Weighted clusters for the spin-1/2 ring-exchange model on the body-centred cubic lattice, K = −0.2

Spins 1/2 sit on the infinite body-centred cubic lattice. Its 3D cell has one site (A), and A(1,0,0) is A shifted by (1,0,0) cells. Each cell's four bonds are equivalent, with J = 1: A–A(1,0,0), A–A(0,1,0), A–A(0,0,1), A–A(1,1,1).
H = Σ J Sᵢ·Sⱼ + K Σ R counts each bond once, with K = −0.2 and ħ = 1. Each cell has a term R on the rings A–A(0,0,1)–A(0,1,1)–A(0,1,0), A–A(0,0,1)–A(1,0,1)–A(1,0,0), A–A(0,0,1)–A(1,1,2)–A(1,1,1), A–A(0,1,0)–A(1,1,0)–A(1,0,0), A–A(0,1,0)–A(1,2,1)–A(1,1,1) and A–A(1,0,0)–A(2,1,1)–A(1,1,1). It is the cyclic permutation of the four spins plus its inverse. Bound the ground-state energy per site, e.

Bounds are rounded outwards (lower ones down, upper ones up), and a tiny safety margin can shift even round values. Unless stated otherwise, gaps and percentages come from the printed numbers.

Let c be the mean of ⟨S·S⟩ over the bonds and r that of ⟨R⟩ over the rings. Then e = 4c − 1.2 r. One bond has S·S = −3/4, 1/4 at total spin 0, 1, with levels −0.75, 0.25. R lies between −2 and 2. Term by term, e ≥ −4 × 0.75 − 6 × 0.4 = −5.4000.

Any state bounds e from above. These repeat a unit along the given cell vectors, perhaps with commuting or disjoint gates on top, so that interval arithmetic can evaluate them on the infinite lattice.
optimized unit | repeated by | e ≤
one unentangled spin | (1,0,0) (0,1,0) (0,0,1) | −1.3999
one 14-site cluster | (2,3,2) (2,−1,0) (1,0,2) | −1.3999
one 14-site cluster joined by three 4-site and one 2-site gate | (2,3,2) (2,−1,0) (1,0,2) | −1.3999

For Anderson's cluster bound, spread one cell's total couplings, 4 for c and −1.2 for r, over the matching terms in a cluster, to make an operator W. Averaged over its symmetry copies, ⟨W⟩ = e in the ground state, so e ≥ λ for its lowest eigenvalue λ. The weights can be tuned, and other terms added with weights that cancel over equivalent places, since neither changes that average. These are six of 39 clusters tried with tuned weights, each the best trade-off of bound and simplicity in its size range, except IV, picked as a weaker contrast:
I, a square with two of its 22 neighbours: A, A(1,0,0), A(1,1,0), A(0,1,0), A(0,0,−1), A(1,1,1)
II, a bond with six of its 14 neighbours: A, A(1,0,0), A(0,−1,0), A(0,0,−1), A(1,1,1), A(1,−1,0), A(1,0,−1), A(2,1,1)
III, A with seven of its eight neighbours and three further sites: A, A(−1,0,0), A(0,−1,0), A(0,0,−1), A(1,1,1), A(0,1,0), A(0,0,1), A(−1,−1,−1), A(−1,−1,0), A(−1,0,−1), A(0,1,1)
IV, a bond with eight of its 14 neighbours and two further sites: A, A(1,0,0), A(−1,0,0), A(2,0,0), A(−2,0,0), A(3,0,0), A(0,−1,0), A(0,0,−1), A(1,1,0), A(1,0,1), A(0,−1,−1), A(1,1,1)
V, A with its eight neighbours and four further sites: A, A(−1,0,0), A(1,0,0), A(0,−1,0), A(0,0,−1), A(1,1,1), A(0,1,0), A(0,0,1), A(−1,−1,−1), A(−1,−1,0), A(−1,0,−1), A(0,1,1), A(−2,0,0)
VI, A with its eight neighbours and six further sites: A, A(1,0,0), A(−1,0,0), A(0,1,0), A(0,−1,0), A(0,0,1), A(0,0,−1), A(1,1,1), A(−1,−1,−1), A(1,1,0), A(−1,−1,0), A(1,0,1), A(−1,0,−1), A(0,1,1), A(0,−1,−1)

The table has certified lower bounds on e, with the number of free weights in brackets. The gap is from a row's best bound to the best trial state's energy, relative to 1.0999, that state's depth below the infinite-temperature energy −0.3.
cluster | sites | bonds | equal weights | tuned weights | added pair terms | added four-site terms | gap | seconds
I | 6 | 8 | −3.2215 | none free | −2.7113 (1) | none free | 119% | <0.1
II | 8 | 10 | −3.2921 | −2.4472 (3) | −2.4360 (5) | −2.4001 (15) | 91% | 0.2
III | 11 | 19 | −2.1195 | −1.8307 (7) | −1.7898 (13) | −1.6576 (121) | 23% | 10
IV | 12 | 17 | −2.8943 | −2.3612 (4) | −2.2134 (8) | −2.0759 (26) | 61% | 2
V | 13 | 21 | −2.0568 | −1.7990 (9) | −1.7290 (22) | not run | 30% | 2
VI | 15 | 32 | −1.9529 | −1.5706 (2) | −1.5638 (4) | not run | 15% | 4
On VI, tuned weights close 69% of the gap from −1.9529 and added pair terms 1.2%. The 11 sites of III beat the 12 of IV by 0.4183.

Number the sites of VI from 1 to 15. Each row's terms share its weight evenly.
for | terms | equal weight | mean in a ground state of that W | tuned weight
c | 1–2, 1–3, 1–4, 1–5, 1–6, 1–7, 1–8, 1–9 | 1 | −0.243 | 4.27
c | 2–10, 2–12, 2–15, 3–11, 3–13, 3–14, 4–10, 4–13, 4–14, 5–11, 5–12, 5–15, 6–11, 6–12, 6–14, 7–10, 7–13, 7–15, 8–10, 8–12, 8–14, 9–11, 9–13, 9–15 | 3 | −0.333 | −0.27
r | 1–4–10–2, 1–6–12–2, 1–6–14–4, 3–1–8–14, 5–1–8–12, 7–1–8–10, 9–11–6–1, 9–13–4–1, 9–15–2–1, 11–3–1–5, 13–3–1–7, 15–5–1–7 | −0.6 | 0.438 | −1.05
r | 2–12–8–10, 4–14–8–10, 6–14–8–12, 9–11–3–13, 9–11–5–15, 9–13–7–15, 11–3–14–6, 11–5–12–6, 13–3–14–4, 13–7–10–4, 15–5–12–2, 15–7–10–2 | −0.6 | 0.746 | −0.15
Equal weights let r be 0.438 on 1–4–10–2 but 0.746 on the equivalent 2–12–8–10. Tuning gives these two terms the weights −0.088 and −0.013, and both means become 0.486 in a mixture of the tuned W's lowest states. For total Sᶻ = 1/2, 3/2, 5/2, 7/2, 9/2, W's lowest levels are −1.5708, −1.5700, −1.5700, −1.5700, −1.5700, and no other sector goes below the least of them. With these rounded weights, interval Cholesky factorization proves W ≥ −1.5709, so e ≥ −1.5709. The table's −1.5706 comes from a separate certificate, with the weights tuned to seven decimals.

That optimum still tells apart operators that the lattice makes equivalent. Added terms equalize the sets (a) and (b) in turn.
set | added terms | mean just before its turn | weight
(a) | S·S on 2–4, 2–6, 2–9, 3–5, 3–7, 3–8, 4–6, 4–9, 5–7, 5–8, 6–9, 7–8 | 0.205 | 0.84
(a) | S·S on 10–12, 10–13, 10–14, 10–15, 11–12, 11–13, 11–14, 11–15, 12–14, 12–15, 13–14, 13–15 | 0.188 | −0.84
(b) | S·S on 1–10, 1–11, 1–12, 1–13, 1–14, 1–15 | 0.158 | 0.04
(b) | S·S on 2–5, 2–7, 2–8, 3–4, 3–6, 3–9, 4–7, 4–8, 5–6, 5–9, 6–8, 7–9 | 0.127 | −0.04
The four earlier weights are now 4.36, −0.36, −1.05, −0.15. With this rounding, W ≥ −1.5641, so e ≥ −1.5641, a gain of 0.0068. With unrounded weights, the two steps bring 88% and 12% of the gain. The table's −1.5638 comes from a separate certificate, with the weights tuned to seven decimals.

The best lower bound is the table's entry for VI with added pair terms, whose certificate isn't printed. So −1.5638 ≤ e ≤ −1.3999. Diagonalizing 16 sites with periods (2,2,0) (2,0,2) (0,2,2) gives an uncertified −1.4383.
uncertified mean | optimum of cluster VI | best trial state | difference × coefficient in e
c | −0.2461 | 0.2500 | 1.9844
r | 0.4828 | 2.0000 | −1.8206
The last column adds up to 0.1638, which differs from cluster VI's gap of 0.1639 owing to rounding.

Retuning cluster V, without added terms, at other values of K gives these bounds, beside its uncertified means:
K | e ≥ | c | r
−0.8 | −8.6001 | 0.25 | 2.00
−0.6 | −6.2001 | 0.25 | 2.00
−0.4 | −3.8001 | 0.25 | 2.00
0 | −1.2501 | −0.31 | 0.07
0.2 | −1.8478 | −0.15 | −1.03
0.6 | −4.4007 | −0.13 | −1.08
Used as a trial state at another K, the original ground state has energy e + (6r)(K + 0.2), which can't be below that row's bound. Since e ≤ −1.3999, K = 0 gives r ≥ (−1.2501 + 1.3999)/1.2 ≥ 0.124.